Bounds on ground-state correlations in the Hubbard model on the chain at n = 3/4

Spin-½ electrons move on an infinite one-dimensional lattice. The bonds are j–(j+1). Each site has two bonds.

  H = −Σ_bonds t T_ij + Σ_sites U d_i,

with T_ij = Σ_σ (c†_iσ c_jσ + h.c.), n_i = n_i↑ + n_i↓ and d_i = n_i↑ n_i↓. Here t = 1 and U = 3. There are n = 3/4 electrons per site, and e is the ground-state energy per site. What can be proved about ⟨d_0⟩ and ⟨S_0·S_1⟩, with S_i the spin at i, and about other local means, in any ground state averaged over the translations and point symmetries of H?

Bounds and proved ranges are rounded outwards (lower ends down, upper ends up), and a tiny safety margin can shift even round values. Percentages and ratios come from the printed numbers.

Averaging also over spin rotations changes none of the means bounded here. The state's expectation values (moments) have the given density, and obey four more kinds of constraint. Minimizing and maximizing a mean over all symmetric moments that do so is a semidefinite program, whose dual certifies the range.

Positivity: ⟨O†O⟩ ≥ 0 for every O on one bond, and for all linear combinations of the following. Operators are taken from windows: those of radius 0 to 7, counted in bonds, around the site 0 hold 1, 3, 5, 7, 9, 11, 13 and 15 sites. The largest supplies c_i; b_i. That of radius 4 supplies S_i; {n_i, n_i²}; c_i c_i; c†_i c_j; c_i c_j; ñ_i c_j; S_i c_j; c†_i c_j c_j; S_i S_j; S_i c_l; ñ_i c_l. Here a pair i, j is a bond; l is two bonds from i; ñ_i = n_i − 1; b_iσ = (2n_i,−σ − 1)c_iσ. Adjoints and all spin components are included. Positivity is also imposed for all O on the sites 0 1 2. These involve 759 moments and give e ≥ −0.8886.

Energy: a ground state lies below every trial state. Uncorrelated sites, filled at random so as to minimize just the on-site terms, have energy 0. A Hartree–Fock state with no appreciable local spins and about equal densities on all sites gives e ≤ −0.7544. Matrix-product states of bond dimension 16, 40 and 100 give e ≤ −0.8630, −0.8673 and −0.8681. So the moments' energy is held below −0.8681.

Stationarity: ⟨[H, O]⟩ = 0 for every number-conserving O. A search among O of low degree gave 16 independent equations with no new moments, raising the bound to −0.8880. An example follows. We write P_ij = c†_i↑ c†_i↓ c_j↓ c_j↑ + h.c., X_ij = Σ_σ (c†_iσ c_jσ + h.c.) n_i,−σ, Y_ij = Σ_σ (c†_iσ c_jσ + h.c.)(n_i,−σ − n_j,−σ)², S_ij = ½ c†_i σ c_j + h.c. (σ being the Pauli matrices) and R_kij = c†_k↑ c†_k↓ (c_i↓ c_j↑ + c_j↓ c_i↑) + h.c.
O = Σ_σ n_i,−σ c†_iσ c_jσ − h.c., with i = 2, j = 1, gives after merging equivalent terms
  4⟨d_1⟩ − ⟨n_1 n_2⟩ + 4⟨S_1·S_2⟩ + 2⟨P_12⟩ + 1.5⟨Y_12⟩ + ⟨X_02⟩ − 0.5⟨n_2 T_13⟩ + 2⟨S_2·S_13⟩ + ⟨R_213⟩ = 0.
From the best trial state's unrounded means these terms are about 0.2814, −0.4489, −0.7336, 0.1683, 0.9503, 0.1339, −0.0384, −0.5665 and 0.2530, with sum −0.0005. Without stationarity, the moments found at the lowest and highest ⟨d_0⟩ make it −0.54 and 0.47.

Stability: the state is a ground state of H − μN for some chemical potential μ, so ⟨O†[H − μN, O]⟩ ≥ 0. This is imposed for linear combinations of one-site operators from the window of radius 4. Since μ is unknown, they have to conserve N. For Hermitian O it is the sum rule ⟨[O, [H, O]]⟩ ≥ 0:
  O = d_0 gives 2⟨X_01⟩ ≥ 0;
  O = n_0 gives 2⟨T_01⟩ ≥ 0.

The table has the proved ranges as constraints are added, and then as some are weakened again.
constraints | ⟨d_0⟩ | ⟨S_0·S_1⟩ | seconds
single bonds and energy | 0.0103 to 0.2078 | −0.488 to −0.059 | 0.1
positivity and energy | 0.0409 to 0.0931 | −0.222 to −0.146 | 7
+ stationarity | 0.0582 to 0.0803 | −0.209 to −0.153 | 6
+ stability | 0.0582 to 0.0803 | −0.209 to −0.153 | 6
all four, with the mean-field ceiling −0.7544 | 0.0381 to 0.1092 | −0.234 to −0.069 | 6
no energy ceiling | 0.0000 to 0.3751 | −0.288 to 0.188 | 5
no energy ceiling and no stability | 0.0000 to 0.3751 | −0.289 to 0.188 | 5
For ⟨d_0⟩, stationarity narrows the range by 58%. With no ceiling it is 17 times as wide. For ⟨S_0·S_1⟩, stationarity narrows the range by 26%. With no ceiling it is 8.5 times as wide.

With all constraints, the proved ranges are these, beside uncertified values.
mean | bonds apart | proved range | best trial state | mean field
⟨d_0⟩ | 0 | 0.0582 to 0.0803 | 0.0704 | 0.1406
⟨T_01⟩ | 1 | 1.042 to 1.109 | 1.079 | 1.176
⟨T_02⟩ | 2 | 0.325 to 0.458 | 0.406 | 0.450
⟨T_03⟩ | 3 | −0.238 to −0.067 | −0.142 | −0.162
⟨T_04⟩ | 4 | −0.373 to −0.101 | −0.274 | −0.318
⟨S_0·S_1⟩ | 1 | −0.209 to −0.153 | −0.183 | −0.130
⟨S_0·S_2⟩ | 2 | −0.086 to 0.021 | −0.020 | −0.019
⟨S_0·S_3⟩ | 3 | −0.115 to 0.126 | 0.008 | −0.002
⟨S_0·S_4⟩ | 4 | −0.193 to 0.177 | −0.021 | −0.010
⟨n_0 n_1⟩ | 1 | 0.417 to 0.474 | 0.449 | 0.390
⟨n_0 n_2⟩ | 2 | 0.496 to 0.580 | 0.541 | 0.537
⟨n_0 n_3⟩ | 3 | 0.478 to 0.628 | 0.556 | 0.559
⟨n_0 n_4⟩ | 4 | 0.464 to 0.657 | 0.556 | 0.550
⟨P_01⟩ | 1 | 0.066 to 0.101 | 0.084 | 0.173
⟨P_02⟩ | 2 | −0.022 to 0.039 | 0.007 | 0.025
⟨P_03⟩ | 3 | −0.059 to 0.044 | −0.003 | 0.003

The sign of the spin correlation is antiferromagnetic for ⟨S_0·S_1⟩, and left open for ⟨S_0·S_2⟩, ⟨S_0·S_3⟩ and ⟨S_0·S_4⟩. The ranges exclude the mean-field value of ⟨d_0⟩, ⟨T_01⟩, ⟨S_0·S_1⟩, ⟨n_0 n_1⟩ and ⟨P_01⟩. The energy itself is known to 2.3% of the 0.8681 gained over the uncorrelated sites: −0.8880 ≤ e ≤ −0.8681.